Cutting a C₂₄H₁₆ hydrocarbon with five hexagons into fragments: lower bounds in the Hubbard model

The molecule is C₂₄H₁₆, with the SMILES C=C1C=CC(=C2C3=CC=CC=C3C3=CC=CC4=C3C2=CC=C4)C=C1. Its 24 carbons, numbered in that order, have one π orbital each, and the 28 bonds are 1–2–…–22, 23–24, 2–24, 5–23, 6–19, 7–12, 13–18 and 17–22. The Hamiltonian is H = −t Σ hᵢⱼ + U Σ nᵢ↑nᵢ↓, where hᵢⱼ = Σσ (c†ᵢσ cⱼσ + h.c.) hops along a bond. Here t = 1 and U = 12, so energies are in units of t.

We bound E₀, the lowest energy of this finite lattice model with 24 π electrons, using interacting pieces of at most six atoms.

Bounds are rounded outwards (lower ones down, upper ones up). Gaps and percentages come from the printed numbers.

From above, the best determinant found, which breaks spin symmetry with |n↑ − n↓| up to 0.99, gives −4.620 and a matrix-product state of bond dimension 300 gives E₀ ≤ −6.015, with a hopping energy of −11.8. For a lower bound, put xᵢ = nᵢ − 1 and qᵢ = xᵢ²/2. Since Σxᵢ = 0, the on-site terms equal 12Σqᵢ. If H is cut into pieces, E₀ is at least the sum of their lowest eigenvalues, each taken over all electron numbers N and spins S (Anderson's bound).

Start with the stars (an atom and its neighbours). A piece that lies inside a larger one is dropped. Each term is shared equally among those of the 23 pieces that contain it. Like pieces share a row.

piece | how many | N, S | energy ≥
−h₁₂ − (1/2)(h₂₃ + h₂,₂₄) + 12q₁ + 4(q₂ + q₃ + q₂₄) | 1 | 4, 1 | −0.6486
−(1/2)(h₂₃ + h₃₄) + 4(q₂ + q₃ + q₄) | 6 | 3, 1/2 | −0.3539
−(1/2)(h₃₄ + h₄₅) + 4(q₃ + q₄) + 3q₅ | 8 | 3, 1/2 | −0.3773
−(1/2)(h₄₅ + h₅₆ + h₅,₂₃) + 4(q₄ + q₂₃) + 3(q₅ + q₆) | 2 | 4, 1 | −0.5516
−(1/2)(h₅₆ + h₆₇ + h₆,₁₉) + 3(q₅ + q₆ + q₇ + q₁₉) | 2 | 4, 1 | −0.6017
−(1/2)(h₆₇ + h₇₈ + h₇,₁₂) + 3(q₆ + q₇ + q₁₂) + 4q₈ | 4 | 4, 1 | −0.5769

So E₀ ≥ −0.6486 − 6×0.3539 − 8×0.3773 − 2×0.5516 − 2×0.6017 − 4×0.5769 = −10.4046. The pieces' ground states disagree: ⟨h₂₃⟩ is 0.46 in {1, 2, 3, 24} but 0.67 in {2, 3, 4} (the symmetry-averaged trial state has 0.35), and ⟨q₆⟩ is 0.030 in {6, 7, 8, 12} but 0.076 in {5, 6, 7, 19} (the trial state has 0.023). Moving a little of a term to the piece where it contributes the higher energy raises the sum.

The next table tunes the shares, then adds a free-electron piece that spans the whole graph (its minimum is −Σ|one-electron levels|), and then lets overlapping pieces trade terms Sᵢ·Sⱼ, xᵢxⱼ and longer hops that cancel in the sum. A linking piece is a bond that those rings miss, with its neighbours if that makes at most six.

pieces | how many | atoms in each | equal | tuned | free piece | trades | gap/hopping energy | seconds
bonds | 28 | 2 | −19.57 | −19.22 | −18.85 | −18.85 | 109% | 1.0
stars | 23 | 3–4 | −10.41 | −7.56 | −7.56 | −7.47 | 12% | 6.3
connected triples | 41 | 3 | −11.71 | −9.29 | −9.29 | −9.23 | 27% | 8.7
hexagons with linking pieces | 7 | 4–6 | −8.46 | −7.61 | −7.61 | −7.51 | 13% | 20
connected sets of four | 70 | 4 | −11.15 | −7.23 | −7.23 | −7.00 | 8.3% | 110
bonds with all their neighbours | 27 | 4–6 | −9.68 | −6.85 | −6.85 | −6.65 | 5.4% | 63

For the bonds with all their neighbours, the three steps remove 77%, 0% and 5% of the equal shares' gap. The stars end above the hexagons with linking pieces, although the latter have up to six atoms.

Here is a whole certificate on the hexagons with linking pieces, with the shares from the column “tuned” rounded. A piece's slack is its mean in the trial state less its bound.

piece | copies | N, S | energy ≥ | slack
−h₁₂ − 0.5(h₂₃ + h₂,₂₄) + 12q₁ + 12.2q₂ + 0.5(q₃ + q₂₄) | 1 | 4, 1 | −0.455 | 0.035
−0.5(h₂₃ + h₂,₂₄) − (h₃₄ + h₂₃,₂₄) − 0.6(h₄₅ + h₅,₂₃) − 0.2q₂ + 11.5(q₃ + q₂₄) + 11.7(q₄ + q₂₃) + 2q₅ | 1 | 6, 0 | −1.050 | 0.091
−0.4(h₄₅ + h₅,₂₃) − h₅₆ − 0.8h₆₇ − 0.7h₆,₁₉ + 0.3(q₄ + q₂₃) + 10q₅ + 12.2q₆ + 2.5q₇ + 0.8q₁₉ | 1 | 6, 0 | −0.865 | 0.222
−0.2h₆₇ − 0.3h₆,₁₉ − 0.4(h₇,₁₂ + h₁₈,₁₉) − h₁₂,₁₃ − 0.7h₁₃,₁₈ − 0.2q₆ + 2.9q₇ + 7.5q₁₂ + 8.2q₁₃ + 4.3q₁₈ + 4.6q₁₉ | 1 | 6, 0 | −0.962 | 0.510
−(h₇₈ + h₈₉ + h₉,₁₀ + h₁₀,₁₁ + h₁₁,₁₂) − 0.6h₇,₁₂ + 6.6q₇ + 12(q₈ + q₉ + q₁₀ + q₁₁) + 4.5q₁₂ | 1 | 6, 0 | −1.534 | 0.214
−(h₁₃,₁₄ + h₁₄,₁₅ + h₁₅,₁₆ + h₁₆,₁₇) − 0.3h₁₃,₁₈ − 0.4h₁₇,₁₈ + 3.8q₁₃ + 12(q₁₄ + q₁₅ + q₁₆) + 5.9q₁₇ + 2.3q₁₈ | 1 | 6, 0 | −1.337 | 0.246
−0.6(h₁₇,₁₈ + h₁₈,₁₉) − (h₁₇,₂₂ + h₁₉,₂₀ + h₂₀,₂₁ + h₂₁,₂₂) + 6.1q₁₇ + 5.4q₁₈ + 6.6q₁₉ + 12(q₂₀ + q₂₁ + q₂₂) | 1 | 6, 0 | −1.416 | 0.285

So E₀ ≥ −0.455 − 1.050 − 0.865 − 0.962 − 1.534 − 1.337 − 1.416 = −7.619. The slacks add up to 1.603, which is this certificate's gap up to rounding, and 32% of that lies in the piece on {6, 7, 12, 13, 18, 19}. The best entry in the table of all the cuts gives −6.65 ≤ E₀ ≤ −6.015.